Casimir inequalities for a spin-(3/2, 1, 3/2) Heisenberg strip with three sites, one triangle and one square per cell

Each cell n ∈ ℤ has spins aₙ, bₙ and cₙ of lengths 3/2, 1 and 3/2 (ħ = 1), and

H = Σₙ [aₙ·bₙ + bₙ·cₙ + aₙ·cₙ + bₙ·bₙ₊₁ + cₙ·aₙ₊₁].

Bound the ground-state energy per cell, e, in exact rationals by adding angular momenta.

Bounds and percentage ranges are rounded outwards (lower ends down, upper ends up). The gap and percentages come from the printed bounds.

Averaged over n, let x = ⟨aₙ·bₙ + bₙ·cₙ⟩/2, y = ⟨aₙ·cₙ⟩, z = ⟨bₙ·bₙ₊₁⟩ and u = ⟨cₙ·aₙ₊₁⟩, so that e = 2x + y + z + u. A block here is two groups of spins, with one coupling inside each and one between them. The pairs in a group of total length A add up to [A(A + 1) − Σs(s + 1)]/2, and groups of lengths A ≥ B have a scalar product in [−B(A + 1), AB]. A block's lowest level, averaged over its images under the lattice's symmetries, is a linear inequality on the means, and a linear program combines these.

Single bonds give x ≥ −5/2, y ≥ −15/4, z ≥ −2 and u ≥ −15/4, so e ≥ −5 − 15/4 − 2 − 15/4 = −29/2 = −14.5.

Blocks of three spins:
- With a₁ + c₁ of length 0, 1, 2 or 3, 2 b₁·(a₁ + c₁) + a₁·c₁ is at least 0 − 15/4 = −15/4, −4 − 11/4 = −27/4, −6 − 3/4 = −27/4 or −8 + 9/4 = −23/4, so 4x + y ≥ −27/4 (the last optimum had −55/4).
- c₁·(a₁ + a₂) ≥ −3/2×(3 + 1), so y + u ≥ −6 (was −15/2).
- b₂·(b₁ + b₃) ≥ −1×(2 + 1), so z ≥ −3/2 (was −2).
Then e = (1/2)(4x + y) + (1/2)(y + u) + z + (1/2)u ≥ −27/8 − 3 − 3/2 − 15/8 = −39/4 = −9.75. An optimal point is x = −9/8, y = −9/4, z = −3/2, u = −15/4. Such blocks of four, five or six gain nothing in x, y, z and u alone.

Bring in the uncoupled p = ⟨bₙ·aₙ₊₁ + cₙ·bₙ₊₁⟩/2 and q = ⟨aₙ·aₙ₊₁ + cₙ·cₙ₊₁⟩/2, which must cancel in the end:
- With a₁ + b₁ + a₂ of length 0, 1, 2, 3 or 4, 2 c₁·(a₁ + b₁ + a₂) + a₁·b₁ + a₁·a₂ + b₁·a₂ is at least −19/4, −35/4, −43/4, −43/4 or −39/4, so 3x + 2y + 2u + p + q ≥ −43/4.
- With a₁ + b₁ of length ½, 3/2 or 5/2, −a₂·(a₁ + b₁) + a₁·b₁ is at least −3/4 − 5/2 = −13/4, −9/4 − 1 = −13/4 or −15/4 + 3/2 = −9/4, so x − p − q ≥ −13/4.
Then e = (1/2)(3x + 2y + 2u + p + q) + (1/2)(x − p − q) + z ≥ −43/8 − 13/8 − 3/2 = −17/2 = −8.5. An optimal point is x = −3/2, y = −3/4, z = −3/2, u = −13/4, p = 7/6, q = 7/12.

All two-group blocks of up to six among seven consecutive spins (ordered a₁, b₁, c₁, a₂, …), with 12 unknowns, give e ≥ −8.4123 from 10 inequalities, a separate certificate that is not printed. The uncoupled p and q were picked with hindsight, by trying subsets of the means in this program's certificate.

From above, take products of blocks in which two groups at full length are coupled to their least total spin. The projection theorem gives the moments, and a bond between blocks has their product. Periods of 1, 2 and 3 cells were searched.
- Single spins, repeated every two cells: point a₁, b₁, a₂ up and c₁, b₂, c₂ down. Then x = (2×3/2 − 2×3/2)/4 = 0, y = −9/4, z = −1 and u = −9/4, so e ≤ −11/2 = −5.5.
- Pairs: nothing lower was found.
- Up to five spins, repeated every two cells: couple a₁ + a₂ (spin 3) with c₁ to total spin 3/2, pointing up, so that, for example, ⟨a₁·c₁⟩ = −3, ⟨aᶻ₁⟩ = 6/5 and ⟨cᶻ₁⟩ = −9/10; couple c₂ + b₃ (spin 5/2) with b₂ to total spin 3/2, pointing down, so that ⟨b₂·c₂⟩ = −21/10, ⟨b₂·b₃⟩ = −7/5, ⟨cᶻ₂⟩ = −63/50, ⟨bᶻ₃⟩ = −21/25 and ⟨bᶻ₂⟩ = 3/5. Then x = (−126/125 + 18/25 + 189/250 − 21/10)/4 = −51/125, y = (−3 − 189/125)/2 = −282/125, z = (−63/125 − 7/5)/2 = −119/125 and u = (−3 − 189/125)/2 = −282/125, so e ≤ −157/25 = −6.28.

Numerically, weighted clusters of 7 spins certify e ≥ −8.222 (0.1 s for the best cluster tried), and a matrix-product state of bond dimension 32 certifies e ≤ −7.567 (1 s). The gap between the rational bounds −8.4123 (from all two-group blocks) and −157/25 is 2.13, about 28% of |e| ≈ 7.567. By the numerical bounds, the rational lower bound's own error is 8 to 40% of that gap.

The matrix-product state has x = −0.635, y = −2.141, z = −1.223, u = −2.933, p = 0.527 and q = 1.411 (uncertified). Its excess over −17/2, which includes its own error, is the sum of each inequality's slack times its multiplier:

inequality | slack | multiplier | product
3x + 2y + 2u + p + q ≥ −43/4 | 0.635 | 1/2 | 0.318
x − p − q ≥ −13/4 | 0.677 | 1/2 | 0.339
z ≥ −3/2 | 0.277 | 1 | 0.277

These products, from the rounded means, add up to 0.934.

With coupling J on the u bonds, e = 2x + y + z + Ju. Keep to coupled pairs. Other blocks then matter too:
- With a₁ + c₁ of length 0, 1, 2 or 3, b₁·(a₁ + c₁) + 2 a₁·c₁ is at least 0 − 15/2 = −15/2, −2 − 11/2 = −15/2, −3 − 3/2 = −9/2 or −4 + 9/2 = 1/2, so x + y ≥ −15/4.

J | optimal x, y, z, u | e ≥
0 to 1/2 | −1, −11/4, −3/2, −13/4 | −25/4 − (13/4)J
1/2 to 4 | −9/8, −9/4, −3/2, −15/4 | −6 − (15/4)J